The saturation field of the Hubbard model with exchange on the chain

Spin-½ electrons move on an infinite one-dimensional lattice. The bonds are j–(j+1). Each site has two bonds.

  H = Σ_bonds [−t T_ij + J S_i·S_j] + Σ_sites U d_i,

with T_ij = Σ_σ (c†_iσ c_jσ + h.c.), n_i = n_i↑ + n_i↓, d_i = n_i↑ n_i↓ and S_i the spin at i. Here t = 1, J = −0.4 and U = 6. There is n = 1 electron per site. A field adds −ω times the total Sᶻ. What is the least ω = ω_c at which the state with all spins up is a ground state?

Bounds are rounded outwards (lower ones down, upper ones up), and Lanczos's values of Δ up. Percentages come from the printed bounds.

A lower bound on ω_c. The polarized state cannot hop, and is an eigenstate of H with energy −0.1 per site. If one flipped spin changes H by Δ, a dilute gas of them wins for ω < −Δ. Apply S⁻_i, summed over the cells R with phase exp(ikR) at k = π. Lanczos's recursion from this state has the diagonal elements 0.8, 6.3, 6.4, 6.4, 6.4 and squared couplings 8, 4, 4, 4. Two vectors give Δ = 3.55 − √(7.5625 + 8) ≤ −0.3949, and further ones −0.4886, −0.4977 and −0.4986.
A larger basis has every configuration, up to translation, that H reaches in a few steps from a flip within one site. With 25 of them, the lowest Δ is about 0.000 at k = 0, −0.032 at π/6, −0.119 at π/3, −0.242 at π/2, −0.369 at 2π/3, −0.464 at 5π/6 and −0.499 at π. At k = π the proved bounds are:
steps | configurations | ω_c is at least
1 | 3 | 0.3949
2 | 5 | 0.4886
3 | 7 | 0.4977
4 | 9 | 0.4986
6 | 13 | 0.4987
Going on to 25 configurations adds nothing at this precision.
The flip can also fall apart. A hole at k = π changes H by at most −1.8000, and a distant down electron at k = 0 by at most 4.2000, which together prove nothing.

An upper bound. Spread the terms of one cell of H − ωSᶻ − μ Σ n_i over equivalent places in a cluster operator h. The whole is then a positive sum of symmetric copies of h, so if all spins up is lowest in each, it is an exact ground state. The table has the least ω for which this was proved, with each type of term's total shared equally and with the shares optimized.
row | sites | bonds | equal weights | optimized | excess over 0.4987 | seconds
(a) | 0 1 | 1 | 1.326 | 1.326 | 166% | <0.1
(b) | 0 1 2 | 2 | 1.091 | 0.777 | 56% | <0.1
(c) | 0 1 2 3 | 3 | 0.950 | 0.592 | 19% | 0.1
(d) | 0 1 2 3 4 | 4 | 0.859 | 0.531 | 6.5% | 0.5
(e) | 0 1 2 3 4 5 | 5 | 0.798 | 0.512 | 2.7% | 1
(f) | 0 1 2 3 4 5 6 | 6 | 0.753 | 0.505 | 1.3% | 4

Row (a), with sites numbered from 1 as listed, has bonds 12. At ω = 1.33 and μ = 4.86, take
  h = −T_12 − 0.4 S_1·S_2 + 6(d_1 + d_2)/2 − 4.86(n_1 + n_2)/2 − 1.33(Sᶻ_1 + Sᶻ_2)/2.
All spins up has −5.625. With Sᶻ lower by ½, 1, 3/2, … the lowest levels exceed that by about 0.003, 0.002, 0.67, 1.33. So ω_c ≤ 1.33. The table's 1.326 has a separate certificate, not shown, with less rounded coefficients.

Row (b) has bonds 12 23. At ω = 0.78 and μ = 3.333, take
  h = −(T_12 + T_23)/2 − 0.4(S_1·S_2 + S_2·S_3)/2 + 1.412(d_1 + d_3)/2 + 4.588 d_2 − 0.928(n_1 + n_3)/2 − 2.405 n_2 − 0.391(Sᶻ_1 + Sᶻ_3)/2 − 0.389 Sᶻ_2.
All spins up has −3.823. The levels exceed that by about 0.17, 0.001, 0.19, 0.17, 0.74, 0.78. So ω_c ≤ 0.78. The table's 0.777 has a separate certificate.

Row (c) has bonds 12 23 34. At ω = 0.6 and μ = 3.221, take
  h = −0.493(T_12 + T_34)/2 − 0.507 T_23 − 0.333(S_1·S_2 + S_3·S_4)/2 − 0.067 S_2·S_3 + 0.387(d_1 + d_4)/2 + 5.613(d_2 + d_3)/2 − 0.304(n_1 + n_4)/2 − 2.917(n_2 + n_3)/2 − 0.014(Sᶻ_1 + Sᶻ_4)/2 − 0.586(Sᶻ_2 + Sᶻ_3)/2.
All spins up has −3.621. The levels exceed that by about 0.03, 0.002, 0.007, 0.006, 0.04, 0.05, 0.60, 0.60. So ω_c ≤ 0.6. The table's 0.592 has a separate certificate.

Row (d) has bonds 12 23 34 45. At ω = 0.54 and μ = 3.059, take
  h = −0.285(T_12 + T_45)/2 − 0.715(T_23 + T_34)/2 + 0.045(S_1·S_2 + S_4·S_5)/2 − 0.445(S_2·S_3 + S_3·S_4)/2 − 0.013(d_1 + d_5)/2 + 3.296(d_2 + d_4)/2 + 2.717 d_3 − 0.017(n_1 + n_5)/2 − 1.672(n_2 + n_4)/2 − 1.37 n_3 − 0.24(Sᶻ_1 + Sᶻ_5)/2 − 0.269(Sᶻ_2 + Sᶻ_4)/2 − 0.031 Sᶻ_3.
All spins up has −3.429. The levels exceed that by about 0.01, 0.002, 0.007, 0.004, 0.04, 0.05, 0.18, 0.29, 0.43, 0.54. So ω_c ≤ 0.54. The table's 0.531 has a separate certificate.

Row (f) is best, and equal weights reach only 0.753. Result: 0.4987 ≤ ω_c ≤ 0.505. So no larger complex can lie more than 0.0063 per flip below the best of the trial states. The upper bound comes from row (f), by a separate certificate that is not shown.